Building the Kantorovich potential of three electrons on 13 sites of a face-centred cubic lattice

A finite lattice model has three electrons, at most one per site. With coordinates in units of 1/√2, the sites are A (2,0,0), B (2,2,0), C (0,1,1), D (3,2,1), E (4,3,1), F (1,1,2), G (3,1,2), H (2,2,2), J (4,2,2), K (2,1,3), L (1,2,3), M (1,1,4), P (1,0,5). The softened Coulomb pair energy 120/√(r² + 2) is rounded to w = 69, 60, 54, 49, 45, 42, 40, 36, 35, 33, 32, 31, 29, 28 at squared distances r² = 1, 2, 3, 4, 5, 6, 7, 9, 10, 11, 12, 13, 15, 17. The mean occupations are ρ = A 0.2, B 0.2, C 0.15, D 0.3, E 0.2, F 0.2, G 0.5, H 0.25, J 0.3, K 0.25, L 0.2, M 0.15, P 0.1. A plan is a mixture of configurations (lists of occupied sites) with these means, and V is the least mean repulsion of any plan. No quantum state with these occupations has less.

The pair energies are
   B  C  D  E  F  G  H  J  K  L  M  P
A 60 54 54 40 54 54 49 42 45 40 36 31
B    54 69 54 54 54 60 49 45 45 36 29
C       45 35 69 45 54 36 49 54 45 36
D          69 54 69 69 69 54 49 40 32
E             40 54 54 69 42 40 33 28
F                60 69 45 69 69 60 45
G                   69 69 69 54 49 40
H                      60 69 69 54 40
J                         54 45 40 33
K                            69 69 54
L                               69 49
M                                  69

Given any potential u on the sites, call a configuration's repulsion minus its sum of u its net energy. If c is the lowest of the 286 net energies, averaging gives V ≥ c + Σ u_i ρ_i. Start from u = 0. The lowest configurations are AEP, CEP, so V ≥ c = 40 + 31 + 28 = 99.

If every lowest configuration has at most k electrons in a set S, but ρ(S) > k, raising u on S by δ gains δ(ρ(S) − k), until a fuller configuration ties. Each step scans many sets for an S with a large gain. It lists the configurations that are lowest, then one that ties with them soonest and its present net energy.
1. S = DFGHKL has ρ = 1.7 but gets none from AEP, CEP. CDP has 1 there, at 113, so δ = 14. Now u = (0, 0, 0, 14, 0, 14, 14, 14, 0, 14, 14, 0, 0), c = 99, V ≥ 122.8.
2. S = BDEFGHJKLM has ρ = 2.55 but gets at most 2 from AEP, CDP, CEP, EFP. EFM has 3 there, at 133 − 14 = 119, so δ = 20. Now u = (0, 20, 0, 34, 20, 34, 34, 34, 20, 34, 34, 20, 0), c = 59, V ≥ 133.8.
3. S = ACGHJKP has ρ = 1.75 but gets at most 1 from EFM, EFP. EGP has 2 there, at 122 − 20 − 34 = 68, so δ = 9. Now u = (9, 20, 9, 34, 20, 34, 43, 43, 29, 43, 34, 20, 9), c = 50, V ≥ 140.55.
4. S = ACDFGHK has ρ = 1.85 but gets 1 from EFP, EGP, EHP. CEK has 2 there, at 126 − 9 − 20 − 43 = 54, so δ = 4. Now u = (13, 20, 13, 38, 20, 38, 47, 47, 29, 47, 34, 20, 9), c = 46, V ≥ 143.95.
5. S = ABCDFGHJKLM has ρ = 2.7 but gets at most 2 from CEK, DFP, DKP, EFK, EFP, EGP, EHP, GHP. CDK has 3 there, at 148 − 13 − 38 − 47 = 50, so δ = 4. Now u = (17, 24, 17, 42, 20, 42, 51, 51, 33, 51, 38, 24, 9), c = 38, V ≥ 146.75.
6. S = ABCDFGHJ has ρ = 2.1 but gets at most 2 from CDK, CEK, CJK, DFP, DKP, EFK, GHP. DFG has 3 there, at 183 − 42 − 42 − 51 = 48, so δ = 10. Now u = (27, 34, 27, 52, 20, 52, 61, 61, 43, 51, 38, 24, 9), c = 18, V ≥ 147.75.
7. S = ABEM has ρ = 0.75 but gets none from CDK, CJK, DFG, DFP, FGJ, FHJ, GHP. AFJ has 1 there, at 141 − 27 − 52 − 43 = 19, so δ = 1. Now u = (28, 35, 27, 52, 21, 52, 61, 61, 43, 51, 38, 25, 9), c = 18, V ≥ 148.5.
8. S = E has ρ = 0.2 but gets none from AFJ, AJL, BFJ, BGM, BGP, CDK, CJK, DFG, DFP, FGJ, FHJ, GHP. EFG has 1 there, at 154 − 21 − 52 − 61 = 20, so δ = 2. Now u = (28, 35, 27, 52, 23, 52, 61, 61, 43, 51, 38, 25, 9), c = 18, V ≥ 148.9.
9. S = DEGHJKLM has ρ = 2.15 but gets at most 2 from AFJ, AJL, BFJ, BGM, BGP, CDK, CJK, DFG, DFP, EFG, FGJ, FHJ, GHP. DGM has 3 there, at 158 − 52 − 61 − 25 = 20, so δ = 2. Now u = (28, 35, 27, 54, 25, 52, 63, 63, 45, 53, 40, 27, 9), c = 14, V ≥ 149.2.
10. S = EHKLM has ρ = 1.05 but gets at most 1 from AJL, BGM, CDK, CJK, DFG, DGM, EFG, FGJ, FHJ, GHP. AHK has 2 there, at 163 − 28 − 63 − 53 = 19, so δ = 5. Now u = (28, 35, 27, 54, 30, 52, 63, 68, 45, 58, 45, 32, 9), c = 9, V ≥ 149.45.
11. S = BDEJP has ρ = 1.1 but gets at most 1 from AHK, AJL, BGM, CDK, CJK, DGM, DHM, EFG, EHK, FHJ, GHM, GHP, HJM. BJK has 2 there, at 148 − 35 − 45 − 58 = 10, so δ = 1. Now u = (28, 36, 27, 55, 31, 52, 63, 68, 46, 58, 45, 32, 10), c = 8, V ≥ 149.55.
12. S = ABCDEGHJ has ρ = 2.1 but gets 2 from AJL, BGM, BJK, CDK, CJK, DGM, DHM, DHP, EFG, EHK, FHJ, GHP, HJM. AHJ has 3 there, at 151 − 28 − 68 − 46 = 9, so δ = 1. Now u = (29, 37, 28, 56, 32, 52, 64, 69, 47, 58, 45, 32, 10), c = 6, V ≥ 149.65.
13. S = ABDFGHKL has ρ = 2.1 but gets at most 2 from 15 configurations. AHK has 3 there, at 163 − 29 − 69 − 58 = 7, so δ = 1. Now u = (30, 38, 28, 57, 32, 53, 65, 70, 47, 59, 46, 32, 10), c = 4, V ≥ 149.75.

The lowest configurations can now be mixed into ρ, and such a plan attains the bound:
probability | configuration | repulsion | sum of u
0.175 | EFG | 40 + 54 + 60 = 154 | 150
0.15 | CDK | 45 + 49 + 54 = 148 | 144
0.125 | DGM | 69 + 40 + 49 = 158 | 154
0.1 | AHJ | 49 + 42 + 60 = 151 | 147
0.1 | AJL | 42 + 40 + 45 = 127 | 123
0.1 | BGL | 54 + 45 + 54 = 153 | 149
0.075 | BJK | 49 + 45 + 54 = 148 | 144
0.075 | GHP | 69 + 40 + 40 = 149 | 145
0.025 | BGM | 54 + 36 + 49 = 139 | 135
0.025 | DHP | 69 + 32 + 40 = 141 | 137
0.025 | EHK | 54 + 42 + 69 = 165 | 161
0.025 | FHJ | 69 + 45 + 60 = 174 | 170
Hence V = 0.175·154 + 0.15·148 + 0.125·158 + 0.1·151 + 0.1·127 + 0.1·153 + 0.075·148 + 0.075·149 + 0.025·139 + 0.025·141 + 0.025·165 + 0.025·174 = 149.75, which is 75.49 below the mean field, Σ_{i<j} w_ij ρ_i ρ_j ≈ 225.24. Relative to that 75.49, the gap was 67% initially, 12% after step 3, 1.7% after step 7, 0.40% after step 10 and 0.13% after step 12.

A state with this density exceeds V by its mean net energy above c. The next configurations are AJK (1 above), CGH (1 above), CHJ (1 above), CJK (1 above), EGL (1 above) and GHM (1 above), which ties with one other. So any state with this density, quantum or classical, whose repulsion is at most 149.85 has at least 90% of its probability on the 15 lowest ones.